Certifying the spin gap of a C₁₂H₁₀ dianion with two squares in the Hubbard model

The neutral parent is C₁₂H₁₀, with the SMILES [CH2]C(=C)C1=C2C=C(C([CH2])=C)C2=C1. Its 12 carbons, numbered in that order, have one π orbital each, and the 13 bonds are 1–2–3, 4–5–6–7–8–9, 11–12, 2–4, 4–12, 5–11, 7–11 and 8–10. The Hamiltonian is H = −t Σ hᵢⱼ + U Σ nᵢ↑nᵢ↓, where hᵢⱼ = Σσ (c†ᵢσ cⱼσ + h.c.) hops along a bond. Here t = 1 and U = 1.5, so energies are in units of t.

For 14 π electrons in this finite lattice model, E(S) is the lowest energy with total spin S. Which spin lies lowest, and by how much?

Bounds are rounded outwards (lower ones down, upper ones up). Gaps and ratios come from the rounded numbers.

The Hückel levels are ±2.573, ±1.872, ±1.453, ±0.796, ±0.359 and 0 (twice), so 14 free electrons close a shell below a gap of 0.359. The table has the first four of the six possible spins.

S | multiplets | free electrons | E(S) ≤ (Lanczos vector)
0 | 169,884 | −14.11 | −8.250
1 | 283,140 | −13.75 | −8.173
2 | 141,570 | −12.95 | −7.782
3 | 30,030 | −11.14 | −6.463

The trial states suggest Δ = E(1) − E(0) ≈ 0.077, but a positive lower bound on Δ needs a lower bound on E(1) above −8.250. We minimize ⟨H⟩ over moments for which ⟨A†B⟩ is a positive semidefinite matrix, and verify the dual solution in interval arithmetic. The sector enters as ⟨A†Z⟩ = 0 for Z = Σnᵢ − 14 and the total Sᶻ − S and S⁺, which annihilate a multiplet's top state. Moments are averaged over the eight permutations of the atoms that preserve H. Rung 0 draws A and B from 1, cᵢσ, nᵢ, nᵢ↑nᵢ↓, cᵢ↑cᵢ↓ and the spins Sᵢ, and each later rung adds a family, all together with adjoints, spin-rotated images and i ↔ j.

rung | added | moments | seconds | E(0) ≥ | E(1) ≥ | Δ ≥ | Δ ≤
0 | – | 186 and 335 | 0.5 | −11.107 | −10.748 | −2.498 | 2.934
1 | nᵢ↓cᵢ↑ on the 12 atoms | 258 and 479 | 0.6 | −8.871 | −8.661 | −0.411 | 0.698
2 | Sᶻᵢcⱼ↑ + S⁻ᵢcⱼ↓ on the 13 bonds | 548 and 1084 | 3.1 | −8.543 | −8.453 | −0.203 | 0.370
3 | Sᶻᵢcₖ↑ + S⁻ᵢcₖ↓ on the 16 pairs i, k two bonds apart | 1115 and 2342 | 19 | −8.402 | −8.336 | −0.086 | 0.229
4 | c†ⱼ↓cᵢ↑cᵢ↓ on the 13 bonds | 1731 and 3631 | 42 | −8.388 | −8.321 | −0.071 | 0.215

No rung proves Δ > 0: the last leaves 0.148 between the bounds on E(1), which is 1.9 times the expected gap. The differences of each rung's two lower bounds, 0.210, 0.090, 0.066 and 0.067 from rung 1 on, are only estimates. At rung 2, a rotation-invariant mixture with only ⟨S²⟩ ≥ 2 has 548 moments and gives E(1) ≥ −8.543, a loss of 0.090. Keeping Sᶻ = 1 but dropping the condition on S⁺ gives −8.453, with no loss at these digits.

Some uncertified moments at rung 4, beside the symmetry-averaged trial states', are:

moment | S = 0, optimum | S = 0, trial | S = 1, optimum | S = 1, trial
⟨Sᶻ₁⟩ | 0.000 | 0.000 | 0.161 | 0.159
⟨Sᶻ₂⟩ | 0.000 | 0.000 | −0.016 | −0.024
⟨Sᶻ₄⟩ | 0.000 | 0.000 | 0.054 | 0.068
⟨Sᶻ₅⟩ | 0.000 | 0.000 | 0.100 | 0.118
⟨Sᶻ₆⟩ | 0.000 | 0.000 | 0.040 | 0.021
⟨h₁₂⟩ | 1.222 | 1.236 | 1.204 | 1.218
⟨h₂₄⟩ | 0.803 | 0.775 | 0.829 | 0.810
⟨h₄₅⟩ | 1.051 | 1.199 | 0.944 | 0.910
⟨h₄,₁₂⟩ | 0.985 | 0.910 | 1.036 | 1.083
⟨h₅₆⟩ | 1.227 | 1.362 | 1.135 | 1.168
⟨h₅,₁₁⟩ | 0.382 | 0.167 | 0.534 | 0.520
electrons per orbital at −0.359 | 1.929 | 1.917 | 1.948 | 1.962
electrons per orbital at 0.000 | 1.654 | 1.935 | 1.435 | 1.478
electrons per orbital at 0.359 | 0.602 | 0.127 | 0.954 | 1.010
electrons per orbital at 0.796 | 0.133 | 0.080 | 0.193 | 0.069

For other values of U the first rungs give these lower bounds on Δ.

U | E(0) ≤ | E(1) ≤ | difference | rung 1 | rung 2 | rung 3
1 | −10.089 | −9.938 | 0.151 | −0.097 | −0.002 | 0.068
2 | −6.518 | −6.495 | 0.023 | −0.723 | −0.387 | −0.233
4 | −0.558 | −0.578 | −0.020 | −1.540 | −0.796 | −0.575
8 | 9.218 | 9.209 | −0.009 | −2.263 | −1.046 | −0.805
16 | 26.411 | 26.407 | −0.004 | −2.714 | −1.176 | −0.925